Classical Heisenberg spins on the centred square lattice, with J₁, J₂ and J₂′

The infinite centred square lattice consists of the integer points (x, y), of type A where x + y is even and B where it is odd, with metric R² = x² + y². Each site has a classical unit vector S in three dimensions, and H = Σ J Sᵢ·Sⱼ, counting each pair once, with couplings labelled by symmetry class.

class | R² | example | pairs per site
1 | 1 | (0,0) to (1,0), A–B | 2
2 | 2 | (0,0) to (1,1), A–A | 1
2′ | 2 | (1,0) to (0,1), B–B | 1

Bound the ground-state energy per site, E₀, for (J₁, J₂, J₂′) = (−3, 2, 1), (4, 3, 1), (8, 2, −1) and (−12, 1, 8).

Decimal bounds are rounded outwards (lower ones down, upper ones up). Gaps come from the printed bounds.

The Luttinger–Tisza method relaxes |S| = 1 on every site to ⟨|S|²⟩ = 1 on average. The energy is then a quadratic form in Fourier modes, so E₀ ≥ min λ(k), where λ is the lowest eigenvalue of Λ = ½ Σ J e^(ik·r), summed over the separations r from one sublattice to another. Here k·r = ux + vy, and the sublattices are those of (0,0) and (1,0). The nonzero upper entries are
Λ₁₁ = 2J₂ cos u cos v
Λ₁₂ = J₁(cos u + cos v)
Λ₂₂ = 2J₂′ cos u cos v

Symmetric points of the zone, with some exact eigenvalues, are:
k₁ = (0°, 0°)
k₂ = (180°, 0°): −2J₂′, −2J₂
k₃ = (90°, 90°): 0 (×2)

For (−3, 2, 1), in terms of each class's mean C = ⟨Sᵢ·Sⱼ⟩, the energy per site is E = −6C₁ + 2C₂ + C₂′ ≥ −9. A squared sum of the spins a, b, c, … of a cluster is never negative, and averaging it over the cluster's symmetry images constrains these means. Brackets give the classes of its pairs. Elaborate squares can do better than simple ones, but are listed only where they match the best bound from λ.
On the square a (0,0), b (1,0), c (0,1), d (1,1) [ab, ac, bd, cd in class 1; ad in 2; bc in 2′], L₁ = ⟨|2a − b − 2c + 2d|²⟩ = 13 − 24C₁ + 8C₂ + 4C₂′ ≥ 0. So E + 13/4 = (1/4)L₁ ≥ 0.
In floating point, λ = −3.0828, −4, 0 at the symmetric points. The least found is −4, at k₂. That is weaker than the bound so far. The eigenvector at (180°, 0°) would need |S|² = (2, 0) on the sublattices.
Lyons and Kaplan fix ⟨|S|²⟩ on each type of site, so a shift of Λ’s diagonal that sums to zero costs unit spins nothing. Adding 3/4 on A and −3/4 on B lifts the least λ to −13/4, at k₁ and k₂.
Collinear spins at azimuth k·r + φ on the site at r (one φ for each sublattice), with k = (0°, 0°), φ = (0°, 0°), all at polar angle 90° (as whenever none is given), have C = (1, 1, 1) and E = −3. Coplanar spins with k = (0°, 180°), φ = (180°, 0°) and polar angles (138.6°, 180°) have C = (0.75011107, 0.12533323, 1) and E ≤ −3.2499. So −13/4 ≤ E₀ ≤ −3.2499. Relative to the size of the upper bound, the gaps were 177% (bonds) and 0.0031% (squares, at the level of rounding).

For (4, 3, 1), E = 8C₁ + 3C₂ + C₂′ ≥ −12.
On the right triangle a (0,0), b (1,0), c (1,1) [ab, bc in 1; ac in 2], L₂ = ⟨|a + b + c|²⟩ = 3 + 4C₁ + 2C₂ ≥ 0.
On the sites of L₁, ⟨|a + b + c + d|²⟩ = 4 + 8C₁ + 2C₂ + 2C₂′, so L₃ = 2 + 4C₁ + C₂ + C₂′ ≥ 0. So E + 5 = L₂ + L₃ ≥ 0.
Here λ = −4.2462, −6, 0 at the symmetric points. The least found is −6, at k₂. That is weaker than the bound so far. The eigenvector at (180°, 0°) would need |S|² = (2, 0) on the sublattices.
Adding 4/3 on A and −4/3 on B lifts the least λ to −14/3, at k₁ and k₂. A grid of N steps along each reciprocal period misses at most B(2π/N)²/8, where B sums bounds on Λ's second derivatives in those phases. With B = 10, the grid N = 8192 (refined only where needed, in interval arithmetic) has the least λ = −14/3, and so proves E₀ ≥ −4.6667.
Collinear spins with k = (0°, 0°), φ = (0°, 180°) have C = (−1, 1, 1) and E = −4. Coplanar spins with k = (180°, 0°), φ = (180°, 0°) and polar angles (131.8°, 0°) have C = (−0.66653, −0.11147, 1) and E ≤ −4.6666. So −4.6667 ≤ E₀ ≤ −4.6666. The gaps were 157% (bonds), 7.1% (squares) and 0.0021% (Lyons–Kaplan, all from the grid and rounding).

For (8, 2, −1), E = 16C₁ + 2C₂ − C₂′ ≥ −19. Better, E + 15 = 2L₃ + 8(1 + C₁) + 3(1 − C₂′) ≥ 0.
Here λ = −15.2788, −4, 0 at the symmetric points. The least found is −15.2788, at k₁. That is weaker than the bound so far. The eigenvector at (0°, 0°) would need |S|² = (0.82, 1.18) on the sublattices.
Adding −3 on A and 3 on B lifts the least λ to −15, at k₁.
Collinear spins with k = (0°, 0°), φ = (0°, 180°) have C = (−1, 1, 1) and E = −15. So E₀ = −15. The gaps were 27% (bonds) and 0 (squares).

For (−12, 1, 8), E = −24C₁ + C₂ + 8C₂′ ≥ −33.
On the sites of L₁, L₄ = ⟨|2b + 2c − 2a − d|²⟩ = 13 − 24C₁ + 4C₂ + 8C₂′ ≥ 0. So E + 16 = L₄ + 3(1 − C₂) ≥ 0.
Here λ = −16, −16, 0 at the symmetric points. The least found is −16, at k₁ and k₂.
Collinear spins with k = (0°, 0°), φ = (0°, 0°) have C = (1, 1, 1) and E = −15. Coplanar spins with k = (180°, 0°), φ = (0°, 0°) and polar angles (180°, 138.6°) have C = (0.75011107, 1, 0.12533323) and E ≤ −15.9999. So −16 ≤ E₀ ≤ −15.9999. The gaps were 106% (bonds) and 0.00063% (squares, at the level of rounding).